Is Seidl's plan optimal for four particles with a Gaussian repulsion?

On a continuous line, the unit cells from x = 0 to 8 have constant densities ρ = A 0.2, B 0.4, C 0.6, D 0.8, E 0.8, F 0.6, G 0.4, H 0.2. Pairs at distance d repel with w = exp(−d²/2.25). V is the least mean repulsion of any plan, a joint distribution of the 4 positions with density ρ.

Bounds on V are rounded outwards (lower ones down, upper ones up), and percentages come from the printed numbers. Numbers after “at least” are rounded down, and those after “within” up, as is the constant κ.

With ∫xρ = 16 and ∫x²ρ ≈ 77.33, the mean d² of a pair is at most (2/3)(77.33 − 256/4) ≈ 8.89, which would need a fixed centre of mass. As w is falling and convex in d², V ≥ 0.115.

The running totals of ρ are 0.2, 0.6, 1.2, 2, 2.8, 3.4, 3.8, 4. Seidl's plan puts particles where they reach t, t + 1, t + 2 and t + 3, for t uniform in (0, 1), moving linearly through
t | positions | repulsion, at the unrounded positions
0 | 0, 2.67, 4, 5.33 | 0.993
0.2 | 1, 3, 4.25, 5.67 | 1.130
0.4 | 1.5, 3.25, 4.5, 6 | 1.177
0.6 | 2, 3.5, 4.75, 6.5 | 1.177
0.8 | 2.33, 3.75, 5, 7 | 1.130
1 | 2.67, 4, 5.33, 8 | 0.993
Integrating over t gives V ≤ 1.11394. The plan would be optimal if w were convex in d, but w is concave below d ≈ 1.06. The tangent at d = 1.69 stays under w down to 0, and using it on that stretch makes w convex and gives V ≥ 1.07174. The two differ because neighbours come within 1.25.

A plan on cell centres becomes a continuous one, with the same distances, when all particles slide together across their cells. This one gives V ≤ 1.259:
probability | cells | d | repulsion, rounded
0.2 | ACEF | 2, 4, 5, 2, 3, 1 | 0.1690 + 0.0008 + 1×10⁻⁵ + 0.1690 + 0.0183 + 0.6412 ≈ 0.9983
0.2 | BDEF | 2, 3, 4, 1, 2, 1 | 0.1690 + 0.0183 + 0.0008 + 0.6412 + 0.1690 + 0.6412 = 1.6395
0.2 | BDEG | 2, 3, 5, 1, 3, 2 | 0.1690 + 0.0183 + 1×10⁻⁵ + 0.6412 + 0.0183 + 0.1690 ≈ 1.0158
0.2 | CDEG | 1, 2, 4, 1, 3, 2 | 0.6412 + 0.1690 + 0.0008 + 0.6412 + 0.0183 + 0.1690 = 1.6395
0.2 | CDFH | 1, 3, 5, 2, 4, 2 | 0.6412 + 0.0183 + 1×10⁻⁵ + 0.1690 + 0.0008 + 0.1690 ≈ 0.9983

For a lower bound, take any plan and round each coordinate up or down at random, independently and without bias, to a mesh of spacing h. That adds a variance of h²/6 on average, so if w″ ≤ κ the repulsion rises by at most κh²/6 for each pair, or κh² in all. Here w″ peaks at d² = 3.375, and κ = 0.397 suffices. Whatever the plan, each cell's weight goes equally to its ends, giving node occupations m. So for any potential u on the nodes, the rounded plan costs at least the mesh bound, Σmu + min(repulsion − Σu), minimized over all their configurations. For h = 1, with an optimal u rounded:
x = 0, 1, 2, 3, 4, 5, 6, 7, 8: m = 0.1, 0.3, 0.5, 0.7, 0.8, 0.7, 0.5, 0.3, 0.1; u = 0, 0.168, 0.675, 1.298, 1.428, 1.298, 0.675, 0.168, 0
Rounded down, Σmu is 3.7354 and the minimum is −2.5535, with particles at 0, 3, 4 and 5.

Finer meshes, with upper bounds from sliding plans across cells of side h (the best of which stands for V in gap/V), give
h | nodes | mesh bound | κh², rounded up | V ≥ | V ≤ | gap/V | time
1 | 9 | 1.181 | 0.397 | 0.784 | 1.259 | 43% | 0.01 s
1/2 | 17 | 1.132 | 0.100 | 1.032 | 1.144 | 10% | 0.01 s
1/4 | 33 | 1.1182 | 0.0249 | 1.0933 | 1.1208 | 2.5% | 0.05 s
1/8 | 65 | 1.1149 | 0.0063 | 1.1086 | 1.1157 | 0.64% | 0.4 s
1/16 | 129 | 1.11420 | 0.00156 | 1.11264 | 1.11438 | 0.16% | 6 s

The best of these bounds are 1.11264 ≤ V ≤ 1.11394, so Seidl's plan is within 0.12%, but not proved optimal. Changing the range in w = exp(−d²/s), and taking the better of the mesh h = 1/8 and the bounds from Seidl's plan:
s | V ≥ | V ≤ | Seidl's plan | which is
0.25 | 0.001992 | 0.001993 | 0.001993 | optimal, as the tangent at d = 0.57 leaves w unchanged at all its distances
1 | 0.3541 | 0.3542 | 0.3542 | optimal, as the tangent at d = 1.13 leaves w unchanged at all its distances
6.25 | 2.51151 | 2.51503 | 2.53400 | too high by at least 0.75%
20.25 | 4.1860 | 4.1881 | 4.2551 | too high by at least 1.5%